Three electrons in a double well, in one dimension

Three electrons (ħ = m = 1) move in the continuum on the whole line, in the potential v(x) = −6 exp(−(x + 1.25)²) − 6 exp(−(x − 1.25)²). They have the softened Coulomb repulsion w(r) = 1/√(r² + 0.0625). E is the lowest doublet, and E′ the lowest quartet.

Bounds, including those on v, orbital energies and Onsager's cost, are rounded outwards (lower ones down, upper ones up). Gaps come from the printed numbers.

Cutting the line at ±7 with Neumann conditions can only lower E, and v ≥ −0.001 outside. With one, two or three electrons out there, their repulsion dropped and the rest bounded as below, the energy is at least −8.609 − 0.001 = −8.610, −4.586 − 2 × 0.001 = −4.588 or −3 × 0.001 = −0.003. So a lower bound for |x| < 7 holds on the whole line, up to −8.610.

Inside the cuts, orbitals 1 to 5 have energies of at least −4.586, −4.454, −2.342, −1.567, −0.353. Dropping w gives E ≥ −2 × 4.586 − 4.454 = −13.626.

Onsager: w is positive definite, so the three electrons with countercharges 0.9 and 0.9 at −1.25 and 1.25 have energy ≥ 0, self-terms included. In place of their repulsion, v gains 0.9w(|x + 1.25|) + 0.9w(|x − 1.25|), at a cost of ½(3 + 0.9² + 0.9²)w(0) + 0.81w(2.5) ≤ 9.563. The new levels inside the cuts give E ≥ −2 × 2.065 − 1.804 − 9.563 = −15.497, worse than dropping w.

A preliminary trial state gives E ≤ −10.7. Bazley's inequality w ≥ P[P(w + c)⁻¹P]⁻¹P − c holds for any projection P and shift c > 0. If P keeps the orbital products with energy under the cutoff −10.7 + 3c, all others stay at or above −10.7, and a finite matrix gives the bound. Projected singly, the pairs in the orbitals (1,1,2), even or odd under exchange, would trade means for harmonic means:
pair | number | ⟨w⟩ | 1/⟨1/(w + 0.5)⟩ − 0.5
(1,1) even | 1 | 1.318 | 0.835
(1,2) odd | 1.5 | 1.327 − 0.880 ≈ 0.447 | 0.427
(1,2) even | 0.5 | 1.327 + 0.880 ≈ 2.207 | 1.795
First order is about −13.626 + 1.318 + 1.5 × 0.447 + 0.5 × 2.207 ≈ −10.534. The cutoff −9.2 keeps 15 doublets and gives −10.915. The best trial state's main configurations in the first eight orbitals have these uncertified weights.
orbitals | energy | in that matrix's lowest state | in the best trial state
(1,1,2) | −2 × 4.586 − 4.454 = −13.626 | 0.9824 | 0.9539
(1,2,5) | −4.586 − 4.454 − 0.353 = −9.393 | 0.0064 | 0.0127
(1,2,3) | −4.586 − 4.454 − 2.342 = −11.382 | 0.0057 | 0.0077
(1,1,4) | −2 × 4.586 − 1.567 = −10.739 | 0.0050 | 0.0067
(2,3,3) | −4.454 − 2 × 2.342 = −9.138 | left out | 0.0056
(1,3,4) | −4.586 − 2.342 − 1.567 = −8.495 | left out | 0.0049
(2,4,4) | −4.454 − 2 × 1.567 = −7.588 | left out | 0.0019
all others | – | 0.0005 | 0.0066

Rayleigh–Ritz with walls at ±7 gives upper bounds, and gaps are relative to w's effect, 2.91.
c | cutoff | Neumann states | lower | upper | gap | time
0.5 | −9.2 | 15 | −10.92 | −10.61 | 11% | 40 ms
1 | −7.7 | 42 | −10.83 | −10.67 | 5.5% | 60 ms
2 | −4.7 | 136 | −10.769 | −10.703 | 2.3% | 80 ms
3 | −1.7 | 382 | −10.747 | −10.710 | 1.3% | 0.14 s
5 | 4.3 | 1340 | −10.732 | −10.716 | 0.55% | 1.2 s
With fewer states, Neumann cuts at ±2 give −11.767 inside but only −12.779 outside, and walls there give −9.358. Neumann cuts at ±3 give −10.748 inside and −8.896 outside, and walls there give −10.697. Altogether −10.732 ≤ E ≤ −10.716.

The same method encloses the other state.
state | bound without w (inside the cuts) | main orbitals and weight | lower | upper | minus E
lowest quartet | −11.382 | (1,2,3), 98% | −9.3925 | −9.3903 | [1.3235, 1.3417]

Other repulsions give:
w | E | E′ − E
0.1/√(r² + 0.0625) | [−13.3172, −13.3159] | [2.14064, 2.14205]
0.25/√(r² + 0.0625) | [−12.8670, −12.8605] | [1.98969, 1.99672]
0.5/√(r² + 0.0625) | [−12.138, −12.119] | [1.7486, 1.7694]
1.5/√(r² + 0.0625) | [−9.450, −9.409] | [0.952, 1.010]